The ground-state spin of Fe₈ as a sulfide-bridged doubly bridged double cubane

Sites 1, 2, 7, 8 are Fe³⁺ (s = 5/2); sites 3, 4, 5, 6 are Fe²⁺ (s = 2). H = Σ J Sᵢ·Sⱼ over 14 bonds (model values, cm⁻¹):
J = 200 on 1–2, 7–8
J = 100 on 1–3, 1–4, 2–3, 2–4, 5–7, 5–8, 6–7, 6–8
J = 50 on 3–4, 3–6, 4–5, 5–6
Without diagonalizing, which total spin from 0 to 18 has the least energy E(S)? M is the total Sᶻ.

Bounds are rounded outwards (lower ones down, upper ones up). Differences and the percentage come from the printed bounds.

Lieb–Mattis fails on the loop 1–2–3–1, with its 3 antiferromagnetic bonds. A best collinear state turns 2, 3, 5, 7 down and frustrates 1–4, 2–3, 5–7, 6–8, for an energy −7300 + 2×2000 = −3300 and |M| = 0.

S(A) sums the spins on the sites A, and a ⊗ b → c gives the sizes of two spins and of their sum. In a coupled state Sᵢ acts as gᵢS(A) (projection theorem), with g = 1 at first. Joining A to B adds the energy K times the product S(A)·S(B), where K = Σ J gᵢgⱼ over the bonds between them:
  Align S(3,5) to 4: g = 1/2.
  Align S(4,6) to 4: g = 1/2.
  S₇ with S₈, 5/2 ⊗ 5/2 → 0: product (0 − 8.75 − 8.75)/2 = −8.75, K = 200, energy −1750.
  S(3,5) with S(4,6), 4 ⊗ 4 → 0: product (0 − 20 − 20)/2 = −20, K = 4×50×(1/2)×(1/2) = 50, energy −1000.
  S₁ with S₂, 5/2 ⊗ 5/2 → 0: product (0 − 8.75 − 8.75)/2 = −8.75, K = 200, energy −1750.
So min E ≤ −2×1750 − 1000 = −4500, with S = 0. DMRG finds nothing lower, which leaves E(0) ≤ −4500. Any sector with a lower bound above that is out.

Split H − 400M into solvable pieces, whose minima add up to a lower bound. M′ is a piece's own M:
  50 S₁·S₂ − 50M′ is least at 5/2 ⊗ 5/2 → 0: 50×(−8.75) − 50×0 = −437.5; likewise S₇·S₈
  50 S₃·S₆ − 150M′ is least at 2 ⊗ 2 → 2: 50×(−3) − 150×2 = −450; likewise S₄·S₅
  25 S(1,2,3)² − 100M′ is least at spin 1: 25×2 − 100×1 = −50; likewise S(1,2,4)², S(5,7,8)² and S(6,7,8)²
  25 S(1,2,3,4)² − 150M′ is least at spin 2: 25×6 − 150×2 = −150; likewise S(5,6,7,8)²
Bonds in several pieces get their full J: 4×50 = 200 on 1–2; 2×50 = 100 on 1–3 (and bonds equivalent by symmetry). The pieces' fields total 150 + 2×100 + 50 = 400 on 1, 2, 7, 8; 2×150 + 100 = 400 on 3, 4, 5, 6. Subtract the squares' s(s+1) terms, 3825. The sum is −2×437.5 − 2×450 − 4×50 − 2×150 − 3825 = −6100, so at M = S, E(S) ≥ −6100 + 400S. That reaches −4500 at S = 4, and excludes S ≥ 5.

A moment bound minimizes ⟨H⟩ requiring only ⟨O†O⟩ ≥ 0 for spin polynomials O of a given degree (at degree 3, scalars and vectors on connected sites), and that S² acts as S(S+1) in the moments used. Optimality adds two facts about a sector's lowest state: ⟨[H, Sᵢ·Sⱼ×Sₖ]⟩ = 0, and ⟨[O, [H, O]]⟩ ≥ 0 for O = Σ c Sᵢ·Sⱼ. Certified bounds on E(S) (costs are for S = 0), with a dash where one wasn't run:
S | multiplets | degree 1 (7 moments, <0.1 s) ≥ | degree 2 (67, <0.1 s) ≥ | + optimality (67, 0.1 s) ≥ | + degree 3 (278, 0.8 s) ≥ | trial ≤
0 | 1650 | −4700.1 | −4500.1 | −4500.1 | −4500.1 | −4500.0
1 | 4735 | −4650.1 | −4450.1 | −4450.1 | −4450.1 | −4449.9
2 | 7221 | −4550.1 | −4350.2 | – | – | –
3 | 8844 | −4400.1 | – | – | – | –
4 | 9500 | −4200.1 | – | – | – | –
The spins not listed are already excluded.

Degree 1 removes S = 3 and 4; degree 2 removes S = 1 and 2. E(0) is enclosed to 0.1 cm⁻¹ (0.0022% of 4500). So the ground state has S = 0, as the collinear state suggests. The lowest level of another spin lies between −4450.1 + 4500 = 49.9 and −4449.9 + 4500.1 = 50.2 cm⁻¹ higher.

Uncertified, symmetrized ⟨Sᵢ·Sⱼ⟩ at S = 0 in the last relaxation (trial state in brackets), for one bond of each symmetry class: −8.75 (−8.75) on 1–2, 0.00 (0.00) on 1–3, −5.00 (−5.00) on 3–4, −5.00 (−5.00) on 3–6.